CO¹³⁺ at a bond length of 0.1 in a magnetic field of 80, m = −1: finding a lower bound with a short, complete proof

An electron moves around two fixed nuclei on the z axis: A, of charge 8, at z = −0.05, and B, of charge 6, at z = 0.05. Its distances are a from A, b from B and ρ from the axis. A magnetic field of strength 80 is parallel to z. In the symmetric gauge, and with spin left out, it adds 80²/8 times the squared distance from the axis, and 80/2 times the angular momentum about it. E is the lowest level with angular momentum −1 about the z axis. In atomic units, without the constant Coulomb energy between A and B,
  H = −∇²/2 + V, with V = −8/a − 6/b − 40 + 800ρ².
A large variational calculation gives a computed E, which guides the searches but is not used in the proofs. The task is to prove a lower bound without a basis set, and to find an upper bound.

Use the prolate spheroidal coordinates λ = 10(a + b) and μ = 10(a − b), and let p = λ² − μ², so that λ ≥ 1, −1 ≤ μ ≤ 1 and V = 2(1 − μ²)(λ² − 1) − 40 − 280λ/p + 40μ/p. The lowest state is unique and has no nodes beyond those that its symmetry forces, so it is χ times a function of λ and μ, where χ = x − iy. As ∇²χ = 0, ∇²(χf) = χΔf, where Δf = ∇²f + 2∇χ·∇f/χ. Then
  |∇λ|² = 400(λ² − 1)/p, |∇μ|² = 400(1 − μ²)/p, ∇λ·∇μ = 0, Δλ = 1600λ/p, Δμ = −1600μ/p.

The local energy of φ = χ exp(−S) is
  W = Hφ/φ = V + ΔS/2 − |∇S|²/2.
For any state ψ of this form, integration by parts gives ⟨ψ|H − W|ψ⟩ = ∫|∇ψ − ψ∇φ/φ|²/2 ≥ 0, so E ≥ inf W (Barta's inequality). Here S must be finite inside the region. It may have cusps, but no kink across a surface, which would add a delta function to W. To be checked by hand, the proof must be short, so allow at most 30 terms in the numerator of W minus a constant, as one fraction in λ and μ. Limits are for ε → 0⁺. Proved bounds are rounded outwards, the window comes from the printed bounds, and its percentage is rounded up.

A beam search adds simple terms to S one at a time, within that limit, with constants sized from the variational calculation. At each step it keeps up to three forms of S, judged by their gap to the computed E and the length of the numerator, and in all it tries about 170. The steps below retrace the start of the winning form, and show in hindsight that all but the last fall short of the final bound. Each new term is compared with others that are picked afterwards, from those that do clearly worse, or from the best few of those that are too long for the search.

Start with S = αλ + βμ, for which
  W = −200α²(λ² − 1)/p − 200β²(1 − μ²)/p + 2(1 − μ²)(λ² − 1) − 40 + 40(20α − 7)λ/p + 40(1 − 20β)μ/p.
A search over simple configurations finds a few that bound inf W from above.
  At λ = 6, μ = −1 (on the axis, 0.25 from A), W is W₁ = −200α² + 960α/7 + 160β/7 − 624/7.
  At λ = 1, μ = 0 (between A and B, in the midplane), W is W₂ = −200β² + 800α − 320.
So inf W ≤ 15W₁/16 + W₂/16 = −375α²/2 − 25β²/2 + 1250α/7 + 150β/7 − 725/7 = −7625/147 − 125(21α − 10)²/294 − 25(7β − 6)²/98. Whatever the coefficients, that is at most −51.

Some candidates for a term γf, with all the coefficients optimized (computed):
  f | terms in the numerator | best γ | inf W
  (1 − μ²)(λ² − 1)/(10 + λ) | 37 | no gain (meaning under about 1% of what is left to gain)
  ln(0.5 + μ²) | 19 | −0.022 | −64
  1/(2 + λ − μ) | 56 | no gain
  λ²(1 − μ²) | 15 | 0.026 | −28
  1/(3 − μ) | 30 | −0.71 | −64
Another candidate within the limit, (1 − μ²)(λ² − 1), does better at this step. But the winning form has f = λ²(1 − μ²), for which Δf = −800(1 − 4λ² − μ²)/p, so that S = αλ + βμ + γλ²(1 − μ²).
The winning form has two more terms, λμ² and μ⁴, which raise inf W to about −24.0 (computed). But no short proof is found beyond this step, so stop here.
This step's optimum has α ≈ 0.382, β ≈ 0.0566 and γ ≈ 0.0257. To leave room to round the coefficients, aim for E ≥ −29. The best bound proved along the way is E ≥ −24.2, with S = 79λ/250 + 13μ/250 + 9λ²(1 − μ²)/250 + 13λμ²/250 − 3μ⁴/125, but its proof is not short enough to check by hand.

Round the coefficients to fractions one at a time, optimizing the rest again. Repeat with larger denominators, and keep the shortest proof found. With S = λ/3 + μ/20 + λ²(1 − μ²)/30,
  ∂S/∂λ = 1/3 + λ(1 − μ²)/15
  ∂S/∂μ = 1/20 − λ²μ/15
  ΔS = −80(1 − 20λ + 3μ − 4λ² − μ²)/(3p)
Multiply W + 29 by D = 18(λ² − μ²), which is positive, one part at a time:
  D(V + 29) = −5040λ + 720μ − 234λ² + 234μ² + 36λ⁴ − 36μ⁴ − 36λ⁴μ² + 36λ²μ⁴
  DΔS/2 = −240 + 4800λ − 720μ + 960λ² + 240μ²
  D|∇S|²/2 = 16(5 + λ − λμ²)²(λ² − 1) + (1 − μ²)(3 − 4λ²μ)²
    = −391 − 160λ + 384λ² − 9μ² + 160λ³ − 24λ²μ + 160λμ² + 16λ⁴ + 32λ²μ² − 160λ³μ² + 24λ²μ³ − 16λ⁴μ² − 16λ²μ⁴
  N = D(W + 29) = 151 − 80λ + 342λ² + 483μ² − 160λ³ + 24λ²μ − 160λμ² + 20λ⁴ − 32λ²μ² − 36μ⁴ + 160λ³μ² − 24λ²μ³ − 20λ⁴μ² + 52λ²μ⁴
W is lowest near λ = 4, μ = −0.04, so try simple squares, including some that are small there, along with factors that can't be negative in any configuration, and choose among them by linear programming:
  N = (1 − μ²)(20λ² + 3μ²)(4 − λ)² + 13(3 − λ)² + 32λ²μ²(1 − μ) + (1 + 68μ² + 12μ⁴)(λ − 1)² + 8λ²(1 + μ)³ + 33 + 367μ² + 161λ²μ² + 43λ²μ⁴
In the final forms, every term is a product of squares and of factors that are nonnegative in the allowed ranges, so W ≥ −29 everywhere, and E ≥ −29.

For an upper bound, try ψ = χP exp(−S), with S = αλ and P a polynomial. With the parameters optimized (computed), a constant polynomial gives −16.67. Add up to three more terms, one at a time, for as long as each closes at least 5% of the gap to the computed E and leaves the working short.
For the first of them, 11 candidates are tried. The best, and a few of those that do clearly worse, would give:
  μ: −16.72
  λ: −19.24
  λ²: −19.61
  μ⁴: −16.97
Keep λ².
The other 10 are tried for the next term, and are listed in the same way:
  λ³: −19.72
  (1 − μ²)(λ² − 1): −20.27
  μ: −19.63
  μ²: −19.65
  μ⁴: −19.64
Keep (1 − μ²)(λ² − 1).
The other nine are tried for the next term, and are listed in the same way:
  μ: −20.29
  λμ: −20.30
  λ: −20.96
  λμ²: −20.49
  μ⁴: −20.34
Keep λ.

Take S = 7λ/10 and P = 4204 + λ² − 835(1 − μ²)(λ² − 1) + 8900λ. By the variational principle E ≤ ⟨WP² + |∇P|²/2⟩/⟨P²⟩, where ⟨X⟩ is the mean of X with weight |χ|² exp(−2S). Here
  W = V + ΔS/2 − |∇S|²/2 = 98/p − 42 + 280λ/p + 40μ/p − 98λ²/p + 2λ² + 2μ² − 2λ²μ²
  P² = 25391521 + 89694200λ + 70804948λ² − 8415130μ² − 14845200λ³ − 14863000λμ² + 695556λ⁴ + 9807910λ²μ² + 697225μ⁴ + 14863000λ³μ² − 1392780λ⁴μ² − 1394450λ²μ⁴ + 697225λ⁴μ⁴
  |∇P|²/2 = −800(19802500 − 7422600λ − 19106944λ² − 697225μ² + 7422600λ³ + 7431500λμ² − 695556λ⁴ + 1670λ²μ² + 697225μ⁴ − 7431500λ³μ² + 695555λ⁴μ² − 697225λ²μ⁴)/p
The volume element times |χ|² is proportional to (1 − μ²)(λ² − 1)(λ² − μ²), with μ from −1 to 1 and λ from 1 to ∞. Every integrand is then a polynomial times exp(−kλ), and the integrals Aₙ of λⁿ exp(−kλ) obey Aₙ = A₀ + nAₙ₋₁/k.
With the exact means, ⟨P²⟩ ≈ 797320000 and ⟨WP² + |∇P|²/2⟩ ≈ −16700000000, which proves E ≤ −20.94.

Together, −29 ≤ E ≤ −20.94, a window of 8.06. The continuum for this symmetry starts at 40, so the state is bound, and the window is at most 14% of its binding energy.